Finite-size gap criteria for a qutrit chain with a matrix-product ground state

On an infinite chain with the states |0⟩, |1⟩, |2⟩, Ω has amplitudes ⋯A(s₁)A(s₂)⋯, where
A(0) = [[1,1], [1,2]]
A(1) = [[1,1], [1,−1]]
A(2) = [[1,2], [−1,−1]]
In H = Σhᵢ, each h projects 2 adjacent sites on the kernel of their density matrix in Ω. Bound the bulk gap Δ.

All bounds are rounded outwards (lower ones down, upper ones up). The percentage width comes from the printed bounds, as does the percentage after “at least”, which is rounded down.

The entries of A(s₁)A(s₂) give the 2-site states that occur in Ω:
(1,1): 2|00⟩ + 2|01⟩ + 2|10⟩ + 2|11⟩ + 3|20⟩ + 3|21⟩ − |22⟩
(1,2): 3|00⟩ + |02⟩ + 3|10⟩ + |12⟩ + 5|20⟩ − |21⟩
(2,1): 3|00⟩ + 3|01⟩ − |02⟩ + 2|12⟩ − 2|20⟩ − 2|21⟩
(2,2): 5|00⟩ − |01⟩ − |10⟩ + 2|11⟩ + 3|12⟩ − 3|20⟩ − |22⟩
They span 4 of 9 dimensions. Products of length 2 span all 2×2 matrices and 3 sites have exactly 4 zero-energy states. So on any longer stretch those differ only by their end indices, and Ω is the infinite chain's only one. The range of h is the orthogonal complement, spanned by these vectors:
|11⟩ − |12⟩ − |21⟩ − |22⟩
|11⟩ + 2|22⟩
|00⟩ + |02⟩ + |10⟩ − 2|12⟩ − |20⟩ + |22⟩
|00⟩ − |02⟩ − 2|10⟩ − |12⟩ + |20⟩ + |22⟩
|01⟩ + 3|02⟩ − |10⟩

H² is H plus anticommutators, and only those of overlapping terms can be negative. Projectors obey {h₁,h₂} ≥ −c(h₁ + h₂), where c² is the largest eigenvalue x < 1 of h₁h₂. Its distinct blocks with such an x above 0:
On the 27 states connected to |000⟩ h₁ and h₂ have ranks 15 and 15; x = 0.112
So c ≤ 0.335: H² ≥ (1 − 2c)H gives Δ ≥ 0.33.

Finite-size criteria. Let εₘ be the least nonzero level of m consecutive terms. Here ε₅ ≥ 0.5592, so for weights wⱼ the translates of (Σwⱼhⱼ)² sum to at least ε₅(Σwⱼ)²H/5, by Cauchy–Schwarz. That sum counts the products of terms n apart with weight qₙ = Σwⱼwⱼ₊ₙ. Compared with q₁H², it lacks only products of commuting terms, which are ≥ 0, and h² = h bounds its excess.
Knabe's flat weights: w = (1, 1, 1, 1, 1), q = (5, 4, 3, 2, 1), so 4H² + H ≥ (5²/5)·0.5592H, and Δ ≥ 0.449.
Gosset and Mozgunov's j(m + 1 − j): w = (5, 8, 9, 8, 5), q = (259, 224, 154, 80, 25), so 224H² + 35H ≥ (35²/5)·0.5592H, and Δ ≥ 0.455.

The transfer map E(X) = ΣA(s)XA(s)ᵀ is [[3,4,4,6], [1,0,0,−1], [1,0,0,−1], [3,2,2,6]] on X₁₁,X₁₂,X₂₁,X₂₂. From (x + 2)x(x − 2)(x − 9) = 0 its top eigenvalue is λ = 9, with left eigenvector L = [[31,24], [24,46]] and right R = diag(1, 1). The next in modulus is 2, so the correlation length is 0.665.

One site has density matrix [[436,88,27], [88,154,21], [27,21,103]]/693. A single mode Σₓe^(ikx)(Oₓ − ⟨O⟩)Ω is orthogonal to Ω, so Δ is at most its energy f/S, where f and S are the Fourier sums over all x of ⟨O₀†HOₓ⟩ and of the connected Cₓ = ⟨O₀†Oₓ⟩. Cₓ and S come from unrounded values:
O | ⟨O⟩ | C₀, C₁, C₂ | f | k | S | Δ ≤
|0⟩⟨0| | 436/693 | 0.233, 0.0812, −0.0171 | 0.2766 + 0.2360 cos k | 2π/3 | 0.1779 | 0.892
|0⟩⟨1| | 8/63 | 818/3969, 10/441, 0.0163 | 0.2365 + 0.001995 cos k | 0 | 0.2933 | 0.814
|0⟩⟨2| | 3/77 | 0.147, 0.0150, −0.00424 | 0.169 + 0.0150 cos k | π/3 | 0.169 | 1.05
|1⟩⟨0| | 8/63 | 0.613, 10/441, 0.0163 | 0.5526 − 0.06886 cos k | 0 | 0.7002 | 0.691
|1⟩⟨1| | 2/9 | 14/81, 0, 0 | 0.2173 + 0.04608 cos k | π | 14/81 | 0.991
|1⟩⟨2| | 1/33 | 0.148, −0.0238, 0.00550 | 0.233 − 0.0284 cos k | π | 0.210 | 1.25
|2⟩⟨0| | 3/77 | 0.628, 0.0150, −0.00424 | 0.712 − 0.0652 cos k | 0 | 0.646 | 1.01
|2⟩⟨1| | 1/33 | 241/1089, −0.0238, 0.00550 | 0.357 − 0.0255 cos k | π | 0.283 | 1.36
|2⟩⟨2| | 103/693 | 0.127, −0.00974, 0.00308 | 0.160 + 0.00799 cos k | π | 0.154 | 0.988
Optimizing a plane wave of one tensor B that replaces the A's on 1, 2, 3, 4, 5 sites (8, 24, 72, 216, 648 parameters, 3 s) gives Δ ≤ 0.5234, 0.52117, 0.52112, 0.52111, 0.52111 at k = 0.

The lower bounds from each length follow. A semidefinite program also finds a γ for which H² − γH splits into positive m-term pieces and positive distant products, so Δ ≥ γ.
m | largest matrix | εₘ ≥ | Knabe | Gosset–Mozgunov | unknowns in the program | γ | seconds
2 | 27 | 0.6652 | 0.3304 | 0.3304 | 15 | 0.429 | 0.02
3 | 81 | 0.6080 | 0.412 | 0.427 | 276 | 0.5193 | 0.1
4 | 243 | 0.5772 | 0.436 | 0.449 | 3003 | 0.52080 | 9.8
5 | 729 | 0.5592 | 0.449 | 0.455 | – | not run | 0.6

So 0.52080 ≤ Δ ≤ 0.52111, a width of 0.059% of the upper bound. The level ε₅ exceeds Δ by at least 7.3%.

Multiplying A(0) by t and rebuilding h gives these brackets, from γ on 3 terms and B on 4 sites:
t | correlation length | Δ
1/3 | 5.56 | 0 to 0.00325
1/2 | 2.48 | 0 to 0.0355
1 | 0.665 | 0.519 to 0.522
2 | 0.564 | 0.535 to 0.538
3 | 0.538 | 0.531 to 0.535